Ground-state bootstrap of an anharmonic well in a magnetic field

A spinless particle of unit mass and charge moves in ℝ³, with ħ = 1, in a uniform field B = 4 along z. H = ½(p − A)² + V, with A = ½B(−y, x, 0) and
  V = (x² + y² + z²) + 0.5(x² + y² + z²)².
Bound the ground energy E₀ on both sides.

Bounds, including those on trial energies, are rounded outwards (lower ones down, upper ones up). Widths, growth factors and percentages come from the printed numbers, and keep two significant digits.

Expanded,
  H = 0.5p_x² + 0.5p_y² + 0.5p_z² − 2xp_y + 2yp_x + 0.5x⁴ + x²y² + x²z² + 0.5y⁴ + y²z² + 0.5z⁴ + 3x² + 3y² + z².
Means are averaged over the symmetries z → −z; (x, y) → (−x, −y); y → −y with complex conjugation; (x, y) → (y, −x). H also conserves xp_y − yp_x. The equations of motion are
  i[H, x] = p_x + 2y
  i[H, y] = p_y − 2x
  i[H, z] = p_z
  i[H, p_x] = 2p_y − 2x³ − 2xy² − 2xz² − 6x
  i[H, p_y] = −2p_x − 2x²y − 2y³ − 2yz² − 6y
  i[H, p_z] = −2x²z − 2y²z − 2z³ − 2z
and stationarity gives
  O = xp_x: ⟨p_x²⟩ + 2⟨xp_y⟩ + 2⟨yp_x⟩ − 2⟨x⁴⟩ − 2⟨x²y²⟩ − 2⟨x²z²⟩ − 6⟨x²⟩ = 0
  O = yp_y: ⟨p_y²⟩ − 2⟨xp_y⟩ − 2⟨yp_x⟩ − 2⟨x²y²⟩ − 2⟨y⁴⟩ − 2⟨y²z²⟩ − 6⟨y²⟩ = 0
  O = zp_z: ⟨p_z²⟩ − 2⟨x²z²⟩ − 2⟨y²z²⟩ − 2⟨z⁴⟩ − 2⟨z²⟩ = 0
No operator lowers the ground energy, so ⟨O†[H, O]⟩ ≥ 0:
  O = x − iy: −⟨xp_y⟩ + ⟨yp_x⟩ + 2⟨x²⟩ + 2⟨y²⟩ + 1 ≥ 0
  O = p_x + ip_y: −2⟨p_x²⟩ − 2⟨p_y²⟩ + 2⟨x³p_y⟩ − 2⟨x²yp_x⟩ + 2⟨xy²p_y⟩ + 2⟨xz²p_y⟩ − 2⟨y³p_x⟩ − 2⟨yz²p_x⟩ + 6⟨xp_y⟩ − 6⟨yp_x⟩ + 4⟨x²⟩ + 4⟨y²⟩ + 2⟨z²⟩ + 6 ≥ 0
  O = p_x − ip_y: 2⟨p_x²⟩ + 2⟨p_y²⟩ − 2⟨x³p_y⟩ + 2⟨x²yp_x⟩ − 2⟨xy²p_y⟩ − 2⟨xz²p_y⟩ + 2⟨y³p_x⟩ + 2⟨yz²p_x⟩ − 6⟨xp_y⟩ + 6⟨yp_x⟩ + 4⟨x²⟩ + 4⟨y²⟩ + 2⟨z²⟩ + 6 ≥ 0
  O = p_x − ix: −⟨p_x²⟩ + 2⟨xp_y⟩ − 2⟨yp_x⟩ − 2⟨x⁴⟩ − 2⟨x²y²⟩ − 2⟨x²z²⟩ − 3⟨x²⟩ + ⟨y²⟩ + ⟨z²⟩ + 3.5 ≥ 0
  O = p_z − iz: −⟨p_z²⟩ − 2⟨x²z²⟩ − 2⟨y²z²⟩ − 2⟨z⁴⟩ + ⟨x²⟩ + ⟨y²⟩ + ⟨z²⟩ + 1.5 ≥ 0
Products of x and p are Weyl-ordered.

The lowest Landau level and V ≥ 0 give E₀ ≥ 2. With mixed moments, H equals 3.38 + Σ v†Gv, where the positive pivots of G's Gaussian elimination show that it is a sum of squares:
  v = (x² + y² + z², 1), G = [0.5, −0.3235; −0.3235, 0.2241], pivots ≈ 0.50, 0.015
    v†Gv = 0.5x⁴ + x²y² + x²z² + 0.5y⁴ + y²z² + 0.5z⁴ − 0.647x² − 0.647y² − 0.647z² + 0.2241
  v = (p_y, ip_x, iy, x), G = [0.5, −0.3703, −1.349, −1; −0.3703, 0.5, 1, 1.349; −1.349, 1, 3.647, 2.701; −1, 1.349, 2.701, 3.647], pivots ≈ 0.50, 0.23, 0.0074, 0.0074
    v†Gv = 0.5p_x² + 0.5p_y² − 2xp_y + 2yp_x + 3.647x² + 3.647y² − 2.698
  v = (ip_z, z), G = [0.5, 0.9061; 0.9061, 1.647], pivots ≈ 0.50, 0.0050
    v†Gv = 0.5p_z² + 1.647z² − 0.9061
So E₀ ≥ 3.38.

By themselves, squares O†O with O above weight 2 add nothing, since their leading terms can't cancel. They count in the rows that impose both ⟨O†O⟩ ≥ 0 and ⟨O†[H, O]⟩ ≥ 0. The weights are 1 for x, y and z and 2 for each momentum. The table has the least and greatest ⟨H⟩ that the constraints allow, for all O up to a weight, from exactly checked semidefinite duals. The width between them is relative to E₀ − min V ≈ 3.53.

constraints | free moments | lower | upper | width | seconds
squares only | 9 | 3.39 | none | — | 0.02
both, weight 2 | 9 | 3.39 | 3.71 | 0.091 | 0.05
both, weight 3 | 22 | 3.52664 | 3.5330 | 0.0018 | 0.1
both, weight 4 | 44 | 3.52690598 | 3.5269103 | 1.2×10⁻⁶ | 0.6

A trial state with 24 oscillator states a mode gives E₀ ≤ 3.52690636. With constraints left out at weight 3, each bound's distance from the opposite end of the best interval, [3.52690598, 3.52690636], grows by the factor in brackets:

restriction | lower | upper
momenta appear in no product | 3.5206 (×24) | 3.71 (×30)
no O above weight 2 mixes variables | 3.5217 (×20) | 3.544 (×2.8)
⟨O†[H, O]⟩ ≥ 0 only to weight 2, stationarity kept | 3.39 (×510) | 3.71 (×30)
⟨O†O⟩ only to weight 2 | 3.39 (×510) | 3.71 (×30)

With ⟨H⟩ at most the trial state's energy, the constraints bound other means, beside uncertified values.

mean of | certified at weight 3 | an optimum with squares only
L = xp_y − yp_x | [−0.00006, 0.00035] | 0 within 10⁻⁴
x² + y² | [0.35621, 0.35663] | 0.37
(x² + y²)² | [0.2489, 0.2507] | 0.18

The trial states (x + iy)ᵐ exp(−(x² + y²)/4v − z²/0.96) have energies
  m = 0: 0.25/v + 25417/30000 + 6.48v + 4v² ≤ 3.533 at v = 0.18
  m = 1: 0.5/v − 34583/30000 + 12.96v + 12v² ≤ 4.339 at v = 0.17
At B = 0, weight 3 and a trial state put the ground energy in [2.70430, 2.70492], so the diamagnetic shift is in [0.821985, 0.822607]. Keeping the zero-field state adds B²⟨x² + y²⟩/8 ≈ 0.965, which is 17% above the shift's upper bound. In other fields, at weight 3:

B | E₀ | ⟨xp_y − yp_x⟩
2 | [2.934, 2.947] | [−0.0007, 0.0027]
6 | [4.3140, 4.3187] | [−0.0001, 0.0008]
8 | [5.1943, 5.1987] | [−0.0001, 0.0005]